Band minimum with Raman-type spin–orbit coupling, in a hexagonal lattice with plane group p3

A spin-½ particle in the infinite plane has H = p² + 0.6 p₁σy + 0.2 σz + V, where p₁ and p₂ are the components of −i∇ along ∇x and across it (on the side of ∇y), and

V = −0.2 C₁ + 0.1 C₂ + 0.1 C₃
C₁ = sin x − sin y − sin(x − y)
C₂ = cos(2x − y) + cos(x − 2y) + cos(x + y)
C₃ = sin(2x − y) − sin(x − 2y) − sin(x + y)

The coordinates are the phases bᵢ·r of the cell's reciprocal basis, so ∇² = ∂x² + ∂x∂y + ∂y², with energies in units of ħ²b₁²/2m. Reciprocal vectors G = (h, j) have integer entries, and |G|² = h² + hj + j². Bound its least energy E₁ over all Bloch vectors. Γ is the point k = 0.

Bounds are rounded outwards (lower ones down, upper ones up), and squared distances are rounded up. Percentages come from the printed numbers.

Term by term V ≥ −(0.2×3 + 0.1×3 + 0.1×3) = −1.2, and subdividing the cell proves V ≥ v = −0.485. First bound E₀, the least energy of p² + V, whose eigenfunction is positive and so fully symmetric.

function | t = p² | mean square
f₁ = 1 | 0 | 1
f₂ = cos x + cos y + cos(x − y) | 1 | 3/2
f₃ = sin x − sin y − sin(x − y) | 1 | 3/2
f₄ = cos(2x − y) + cos(x − 2y) + cos(x + y) | 3 | 3/2
f₅ = sin(2x − y) − sin(x − 2y) − sin(x + y) | 3 | 3/2
f₆ = cos 2x + cos 2y + cos(2x − 2y) | 4 | 3/2
f₇ = sin 2x − sin 2y − sin(2x − 2y) | 4 | 3/2
f₈ = cos(3x − y) + cos(2x − 3y) + cos(x + 2y) | 7 | 3/2
f₉ = sin(3x − y) − sin(2x − 3y) − sin(x + 2y) | 7 | 3/2
f₁₀ = cos(3x − 2y) + cos(2x + y) + cos(x − 3y) | 7 | 3/2
f₁₁ = sin(3x − 2y) − sin(2x + y) − sin(x − 3y) | 7 | 3/2

C₁f₁ = f₃
C₂f₁ = f₄
C₃f₁ = f₅
Vf₁ = −0.2 f₃ + 0.1 f₄ + 0.1 f₅
C₁f₃ = (3/2) f₁ − f₂ + f₄ − (1/2) f₆
C₂f₃ = f₃ − f₇ + (1/2) f₉ − (1/2) f₁₁
C₃f₃ = −(1/2) f₈ + (1/2) f₁₀
Vf₃ = −0.3 f₁ + 0.2 f₂ + 0.1 f₃ − 0.2 f₄ + 0.1 f₆ − 0.1 f₇ − 0.05 f₈ + 0.05 f₉ + 0.05 f₁₀ − 0.05 f₁₁

Orthogonal to f₁ and f₃, p² + V ≥ t + v ≥ 1 − 0.485 = 0.515. So E = −0.064 is a lower bound if the Schur complement of p² + V − E on f₁ and f₃ is nonnegative. Each other function lowers that by at most the product of its couplings over t + v − E, which leaves [[a, b], [b, c]], with
a = 0.064 − 0.03/2.579 ≥ 0.0523
c = 1.746 − 0.06/0.579 − 0.06/2.579 − 0.03/3.579 − 0.015/6.579 ≥ 1.6084
|b| = |−0.3 + 0.03/2.579| ≤ 0.2884
As a > 0 and ac ≥ b², E₀ ≥ −0.064. From above, f₁ + u f₃ has energy (−0.6 u + 1.65 u²)/(1 + 1.5 u²), and u = 0.17 gives E₀ ≤ −0.052. More functions give −0.0609 ≤ E₀ ≤ −0.0608.

Without V the least energy is min [p² − √(0.36 p² + 0.04)] = −0.2, so E₁ ≥ −0.685. Multiplying the minimizing spinor plane wave by that eigenfunction gives E₁ ≤ E₀ − 0.2 ≤ −0.260. Completing squares, H = (p₁ + 0.3σy)² + p₂² − 0.09 + 0.2σz + V. A gauge field, even a matrix one, can't bring the kinetic energy below that of the spinor's modulus, so this diamagnetic inequality gives E₁ ≥ E₀ − 0.09 − 0.2 ≥ −0.351. Or give a share s of p² to the spin terms and the rest to V, and add the two parts' least energies. These rows include the best of s = 0.1, 0.2, …, 0.9:

s | spin part ≥ | lattice part ≥ | E₁ ≥
0.4 | −0.270 | −0.093 | −0.363
0.6 | −0.217 | −0.124 | −0.341
0.8 | −0.202 | −0.182 | −0.384

The zone is a polygon with corners (2/3, −1/3), (1/3, 1/3), (1/3, −2/3), (−1/3, 2/3), (−1/3, −1/3) and (−2/3, 1/3). Keep 74 spinor waves, and use H ≥ p² − 0.6 |p| − 0.685 on the rest, with |p| ≥ |G| − max |k|, in a Schur complement at energy 0.4, to get a lower matrix. Cut the domain into cells, and let μ be the lower matrix's least eigenvalue at k, which is at most the lowest band there. For any point c, μ − |k − c|² is concave in k, so its least value at the corners bounds the whole cell. With rounded entries, eight triangles give E₁ ≥ −0.417:

corners | μ there | c | squared distance to c | least difference
(0, 0), (−1/3, −1/3), (−2/3, 1/3) | −0.269, −0.161, −0.161 | (−0.23, 0) | 0.053, 0.157, 0.157 | −0.322
(0, 0), (−1/3, 2/3), (−2/3, 1/3) | −0.269, −0.161, −0.161 | (−0.23, 0.23) | 0.053, 0.157, 0.157 | −0.322
(1/6, 1/6), (−1/3, 2/3), (0, 0) | −0.240, −0.161, −0.269 | (−0.11, 0.23) | 0.064, 0.144, 0.040 | −0.309
(1/6, 1/6), (1/3, 1/3), (−1/3, 2/3) | −0.240, −0.161, −0.161 | (0, 0.34) | 0.029, 0.109, 0.109 | −0.270
(2/3, −1/3), (−1/3, −1/3), (0, 0) | −0.161, −0.161, −0.269 | (0.17, −0.33) | 0.246, 0.256, 0.082 | −0.417
(2/3, −1/3), (1/6, 1/6), (0, 0) | −0.161, −0.240, −0.269 | (0.23, −0.11) | 0.144, 0.064, 0.040 | −0.309
(2/3, −1/3), (1/3, −2/3), (−1/3, −1/3) | −0.161, −0.161, −0.161 | (0.17, −0.33) | 0.246, 0.086, 0.256 | −0.417
(2/3, −1/3), (1/3, 1/3), (1/6, 1/6) | −0.161, −0.161, −0.240 | (0.34, 0) | 0.109, 0.109, 0.029 | −0.270

Ritz's value at Γ gives E₁ ≤ −0.268452. The slack is the distance to the best upper bound, as a share of E₀ − E₁ ≈ 0.208. Now bisect the worst cell repeatedly, each half keeping its parent's bound if that is better. Here the corner values and distances aren't rounded.

method | E₁ ≥ | slack | time
diamagnetic | −0.351 | 40% | –
sharing, s = 0.6 | −0.341 | 35% | –
four triangles | −0.494 | 108% | 23 ms
eight triangles | −0.411 | 69% | 63 ms
30 triangles | −0.2774 | 4.3% | 0.3 s
120 triangles | −0.268495 | 0.021% | 1.1 s

So −0.268495 ≤ E₁ ≤ −0.268452. The spin terms gain between 1.03 and 1.04 times what they do without V. At other couplings:

spin–orbit terms times | E₀ − E₁ | without V | a near-best k
0.5 | [0.201, 0.202] | 0.200 | (0, 0)
1 | [0.207, 0.208] | 0.200 | (0, 0)
1.5 | [0.276, 0.278] | 0.252 | (0.50, 0)